Exactly solvable pieces for the SU(4) Heisenberg model on the pendant-spin body-centred cubic lattice, J = (1/2, 1)

SU(4) spins, each with four colours, sit on the infinite body-centred cubic lattice with one extra site hanging from every site. Its 3D cell has two sites (A, B), and A(1,0,0) is A shifted by (1,0,0) cells. Each cell's five bonds form two symmetry classes:
class 1, J₁ = 1/2: A–A(1,0,0), A–A(0,1,0), A–A(0,0,1), A–A(1,1,1) (making a connected net)
class 2, J₂ = 1: A–B (to the pendant sites, making dimers)
H = Σ J Pᵢⱼ counts each bond once, and Pᵢⱼ swaps two sites' colours. Bound the ground-state energy per site, e.

Decimal bounds are rounded outwards (lower ones down, upper ones up). Gaps and percentages come from the printed numbers.

Let pₖ be the mean of ⟨P⟩ over class k. The classes have 2 and 1/2 bonds per site, so e = p₁ + (1/2)p₂. An operator inequality on a small piece, averaged over its symmetry copies, constrains p₁ and p₂ in any state. Minimizing e under such constraints gives a lower bound. A piece's sites are numbered as listed. The sum C of all swaps within a set equals Σ (column − row) over the boxes of its Young diagram, which has at most four rows, and subsets' diagrams combine by the Littlewood–Richardson rule. Diagrams are given by row lengths, in the order of the C terms.

Single bonds allow −1 ≤ p₁, p₂ ≤ 1, so e ≥ −3/2, with the optimum p = (−1, −1).

Stars.
(a) On the nine-arm star {A, B, A(1,0,0), A(−1,0,0), A(0,1,0), A(0,−1,0), A(0,0,1), A(0,0,−1), A(1,1,1), A(−1,−1,−1)}, P₁₂+P₁₃+P₁₄+P₁₅+P₁₆+P₁₇+P₁₈+P₁₉+P₁,₁₀ = C(1…10) − C(2…10) has minimum −3, at [3³,1] [3³] (C = −3, 0), [4,3,2,1] [4,3,2] (C = 0, 3), [4,4,1,1] [4,4,1] (C = 3, 6) and others, and next −2. Its bonds 1–3, 1–4, 1–5, 1–6, 1–7, 1–8, 1–9, 1–10 (class 1) and 1–2 (class 2) give 8p₁ + p₂ ≥ −3, which the last optimum's −9 violates.
By p₂ ≥ −1 and (a), e = (3/8)p₂ + (1/8)(8p₁ + p₂) ≥ −3/8 − 3/8 = −3/4, now at p = (−1/4, −1).

Complete multipartite pieces.
(b) On the complete bipartite graph of 2 + 4 sites {A, A(1,1,0), A(1,0,0), A(0,1,0), A(0,0,−1), A(1,1,1)}, P₁₃+P₁₄+P₁₅+P₁₆+P₂₃+P₂₄+P₂₅+P₂₆ = C(1…6) − C(3…6) − C(1,2) has minimum −4, at [2,2,1,1] [2,2] [1,1] (C = −5, 0, −1), [3,1³] [3,1] [1,1] (C = −3, 2, −1), [2,2,1,1] [2,1,1] [2] (C = −5, −2, 1) and others, and next −3. Its eight bonds of class 1 give 8p₁ ≥ −4, which the last optimum's −2 satisfies.
They gain nothing, as p = (−1/4, −1) still satisfies the one inequality kept for these pieces.

Trial states give upper bounds.
A group of n sites, antisymmetrized in n colours, has P = −1 inside. Between groups of n and m sites with s colours in common, ⟨P⟩ = s/(nm).
Colour {A, B} with 1,2 and {A(0,0,1), B(0,0,1)} with 3,4, and repeat by (1,1,0), (1,0,1) and (0,1,1). Then p₁ = 0 and p₂ = −1, so e ≤ −1/2 = −0.5.
Colour {A, B, A(0,−1,0), B(0,−1,0)} with 1,2,3,4, and repeat by (1,1,0), (1,0,1) and (0,1,1). Then p₁ = (−1 + 7 × 1/4)/8 = 3/32 and p₂ = −1, so e ≤ −13/32 = −0.40625.
Random colours have e = 3/8, and the first state gains 7/8 on that.

Each row keeps the pieces above it, except in the last column. Gaps run from the exact fractions above to the −1/2 of the first state, relative to that gain.
pieces added | inequalities kept for these pieces (the strongest for each left side) | e ≥ | gap | e ≥ from these and single bonds
single bonds | 4 | −1.5000 | 114% | −1.5000
stars | 5 | −0.7500 | 29% | −0.7500
complete multipartite pieces | 1 | −0.7500 | 29% | −1.0000
The last column also rests on:
  for complete multipartite pieces, e = (1/2)p₂ + (1/8)(8p₁) ≥ −1/2 − 1/2 = −1
Of the inequalities kept in all rows together, four aren't printed above, as no bound in the table needs them.

So −0.7500 ≤ e ≤ −0.5000. The first state leaves slack 0 in p₂ ≥ −1 and 2 in (a). Multiplied by 3/8 and 1/8, that is 0% and 100% of the gap of 1/4. With e ≤ −1/2, the inequalities above force −0.334 ≤ p₁ ≤ 0.000; p₂ ≤ −0.333. Separable pairs have p₂ ≥ 0, so there are entangled bonds in class 2.

With unweighted pieces alone, the bound depends on the number of colours as follows:
colours | inequalities that decide | e ≥
2 | 2p₁ + p₂ ≥ −1 (three-arm star) | −1/2
3 | p₂ ≥ −1 (bond); 8p₁ + p₂ ≥ −2 (nine-arm star) | −5/8
4 | p₂ ≥ −1 (bond); 8p₁ + p₂ ≥ −3 (nine-arm star) | −3/4
5 | p₂ ≥ −1 (bond); 8p₁ + p₂ ≥ −4 (nine-arm star) | −7/8
6 | p₂ ≥ −1 (bond); 8p₁ + p₂ ≥ −5 (nine-arm star) | −1
8 | p₂ ≥ −1 (bond); 8p₁ + p₂ ≥ −7 (nine-arm star) | −5/4